Whole electrons as constraints: phosphorane (PH₅) as the P–H1 bond stretches, (10e, 9o)

The model geometry is D3h, with these bond lengths in Å: P–H1, P–H2, P–H4 1.43; P–H3, P–H5 1.49. From there P–H1 is set to r = 1.43, 2.9, 3.6 and 4.6 Å, the pieces moving rigidly. At each point H is the Coulomb Hamiltonian of 10 electrons in the 9 active orbitals of a ¹A₁ CASSCF/cc-pVDZ solution, with 5 inner orbitals (3 a₁, 1 b₁, 1 b₂) kept full. This finite model is defined by its integrals in double precision, and its lower bounds say nothing about the continuum.

The active orbitals are rotated to diagonalize their Löwdin population on one side of the bond, A (P, H2, H3, H4 and H5), assigned to A if that exceeds ½, and made natural within each side. At 4.6 Å, A has orbitals 1, 2, 3, 4, 5, 6, 7 and 8 of these (C2v labels):
1 (a₁): σ(P–H); P 3s 60%, H3/H5 1s 25%
2 (b₂): σ(P–H3, P–H5); P 3p 53%, H3/H5 1s 46%
3 (b₁): σ(P–H2, P–H4); H2/H4 1s 51%, P 3p 47%
4 (a₁): σ(P–H2, P–H4); P 3p 46%, H2/H4 1s 41%
5 (a₁): σ*(P–H3, P–H5); H3/H5 1s 50%, P 3p 34%
6 (a₁): σ*(P–H2, P–H4); H2/H4 1s 45%, P 3s 25%
7 (b₂): σ*(P–H3, P–H5); H3/H5 1s 54%, P 3p 45%
8 (b₁): σ*(P–H2, P–H4); P 3p 51%, H2/H4 1s 48%
9 (a₁): H1 1s

E(r) is H's lowest singlet eigenvalue, in millihartree (mEh) from −343.589 hartree, and the stretching energy is E(4.6 Å) − E(1.43 Å). Do the density-matrix lower bounds share out fractions of an electron, and what does it buy to forbid that?

Energy bounds are rounded outwards (lower ones down, upper ones up). The gaps and percentages that follow come from the printed numbers.

⟨H⟩ is linear in the one- and two-electron density matrices (the moments), so its minimum under conditions that every state obeys is a lower bound, here certified in interval arithmetic. The minimizing moments are called the optimum. With annihilators a, occupations n = a†a and their total N, ⟨B†B⟩ ≥ 0 for any linear combination B of monomials aa (D), a†a† (Q) or a†a (G). For aaa (T1) or a†aa (T2), the three-electron terms cancel in ⟨B†B + BB†⟩ ≥ 0. The moments are spin-invariant, and obey the sum rules ⟨X(N − 10)⟩ = ⟨XS_z⟩ = 0 for X = 1 or a†a.

A count K, meaning a sum of occupations with integer coefficients, has integer eigenvalues, so ⟨(K − j)(K − j − 1)⟩ ≥ 0 for every whole j. This cut is linear in the moments. It says that if ⟨K⟩ has the fractional part f, then K's variance is at least f(1 − f), where G only asks for 0.

Full CI gives a numerically exact trial state Ψ, and a stretching energy of 90 mEh. Each lower bound below is followed by its gap to the trial energy, as a share of that. N_A counts the active electrons on A, and is listed by its mean and variance (rounded and uncertified).
r | E ≤ | N_A in Ψ | E ≥ by DQG | its N_A | E ≥ by DQG+T1+T2 | its N_A
1.43 Å | −0.190 | 8.973, 0.401 | −15.86 (17%) | 8.972, 0.391 | −0.376 (0.21%) | 8.973, 0.401
2.9 Å | 81.966 | 8.947, 0.072 | 59.3 (25%) | 8.944, 0.074 | 81.550 (0.46%) | 8.947, 0.072
3.6 Å | 88.576 | 8.990, 0.012 | 66.1 (25%) | 8.988, 0.015 | 88.163 (0.46%) | 8.990, 0.012
4.6 Å | 89.810 | 8.999, 0.001 | 67.5 (25%) | 8.998, 0.002 | 89.400 (0.46%) | 8.999, 0.001
At 4.6 Å neither optimum clearly breaks the cut for N_A, but other counts can still be too sharp.

At 4.6 Å, Ψ has the leading weights |222210001⟩ 0.952, |212210101⟩ 0.0085, |221111011⟩ 0.0082, |220210021⟩ 0.0034 (digits are occupations), and the mean occupations 1.99, 1.98, 1.98, 1.97, 1.00, 0.03, 0.03, 0.02, 1.00. The DQG optimum has 1.98, 1.97, 1.97, 1.96, 1.02, 0.03, 0.03, 0.03, 1.00. A search over coefficients 0 and ±1 now adds, at first one at a time, cuts that are violated by over 0.001 (n with no arrow counts both spins). Each line describes the optimum under the cuts above it, only the first few are shown, and a sum marked ≈ was taken before rounding. From DQG, each line's cut is the best of up to six tried.

From DQG, where E ≥ 67.5:
K = n₃↑ + n₄↑ + n₆↑ + n₈↑ − n₉↓ has the mean 1.4970 and the variance 0.2428, below 0.4970×0.5030 = 0.2500 (in Ψ, 1.5010 and 0.2549). Imposing ⟨(K − 1)(K − 2)⟩ ≥ 0 gives E ≥ 67.8, with 1.3% of the gap closed.
K = n₃↓ + n₉ − n₁↑ − n₇↓ has the mean 0.9801 and the variance 0.0123, below 0.9801×0.0199 = 0.0195 (in Ψ, 0.9799 and 0.0255). Imposing ⟨K(K − 1)⟩ ≥ 0 gives E ≥ 67.9, with 1.8% of the gap closed so far.
K = n₁↑ + n₃↑ + n₄↑ + n₆↑ + n₇↓ + n₈↑ + n₉↑ − n₁↓ − n₃↓ − n₄↓ − n₆↓ − n₇↑ − n₈↓ has the mean 0.5013 and the variance 0.2429, below 0.5013×0.4987 = 0.2500 (in Ψ, 0.5003 and 0.2883). Imposing ⟨K(K − 1)⟩ ≥ 0 gives E ≥ 68.0, with 2.2% of the gap closed so far.
K = n₁↑ + n₂↑ + n₃↑ + n₄↑ + n₉↑ − n₁↓ − n₂↓ − n₃↓ − n₄↓ has the mean 0.5014 and the variance 0.2463, below 0.5014×0.4986 = 0.2500 (in Ψ, 0.5003 and 0.2555). Imposing ⟨K(K − 1)⟩ ≥ 0 gains next to nothing.
K = n₆↑ + n₈↑ + n₉↑ − n₆↓ − n₈↓ has the mean 0.5014 and the variance 0.2465, below 0.5014×0.4986 = 0.2500 (in Ψ, 0.5003 and 0.2546). Imposing ⟨K(K − 1)⟩ ≥ 0 gives E ≥ 68.1, with 2.7% of the gap closed so far.

At 2.9 Å, the orbitals are 1 [σ(P–H), a₁], 2 [σ(P–H3, P–H5), b₂], 3 [σ(P–H2, P–H4), b₁], 4 [σ(P–H2, P–H4), a₁], 5 [σ*(P–H3, P–H5), a₁], 6 [σ*(P–H), a₁], 7 [σ*(P–H3, P–H5), b₂], 8 [σ*(P–H2, P–H4), b₁] and 9 [H1 1s, a₁], with the first 8 on A. Ψ has the leading weights |222210001⟩ 0.883, |222200002⟩ 0.057, |222220000⟩ 0.010, |221111011⟩ 0.0069, and the mean occupations 1.99, 1.98, 1.98, 1.97, 0.96, 0.03, 0.02, 0.02, 1.05. The DQG optimum has 1.98, 1.97, 1.97, 1.96, 0.97, 0.03, 0.03, 0.03, 1.06.

From DQG, where E ≥ 59.3:
K = n₅↑ + n₆↑ + n₇↑ + n₈↑ + n₉↑ − n₆↓ − n₇↓ − n₈↓ has the mean 1.0145 and the variance 0.0101, below 0.0145×0.9855 = 0.0143 (in Ψ, 1.0045 and 0.0124). Imposing ⟨(K − 1)(K − 2)⟩ ≥ 0 gives E ≥ 59.5, with 0.9% of the gap closed.
K = n₂↑ + n₅↑ + n₇↑ has the mean 1.4856 and the variance 0.2471, below 0.4856×0.5144 = 0.2498 (in Ψ, 1.4793 and 0.2539). Imposing ⟨(K − 1)(K − 2)⟩ ≥ 0 gains next to nothing.
K = n₁↑ + n₂ + n₇ has the mean 2.9890 and the variance 0.0086, below 0.9890×0.0110 = 0.0109 (in Ψ, 2.9968 and 0.0146). Imposing ⟨(K − 2)(K − 3)⟩ ≥ 0 gains next to nothing.
K = n₃↑ + n₄↑ + n₈↑ has the mean 1.9792 and the variance 0.0188, below 0.9792×0.0208 = 0.0204 (in Ψ, 1.9847 and 0.0173). Imposing ⟨(K − 1)(K − 2)⟩ ≥ 0 gives E ≥ 59.6, with 1.3% of the gap closed so far.

The lower bounds after up to 17 such cuts each (at most 12 a round), with the share of each gap that the cut for N_A alone closes, and that all of them close (– if the search found none violated by over 0.001 at the start, or there was no gap):
r | DQG and cuts | N_A alone | all cuts | DQG+T1+T2 and cuts | N_A alone | all cuts
1.43 Å | −15.76 (17%) | – | 0.6% | −0.376 (0.21%) | – | –
2.9 Å | 59.6 (25%) | – | 1.3% | 81.550 (0.46%) | – | –
3.6 Å | 66.5 (25%) | – | 1.8% | 88.163 (0.46%) | – | –
4.6 Å | 68.2 (24%) | – | 3.1% | 89.400 (0.46%) | – | –

At 4.6 Å, DQG with cuts (29 s, the whole search included) is still looser than DQG+T1+T2 without (11 s). In this orbital space the stretching energy is at least 67.5 − (−0.190) = 67.69 mEh by DQG, and at least 89.400 − (−0.190) = 89.59 by DQG+T1+T2.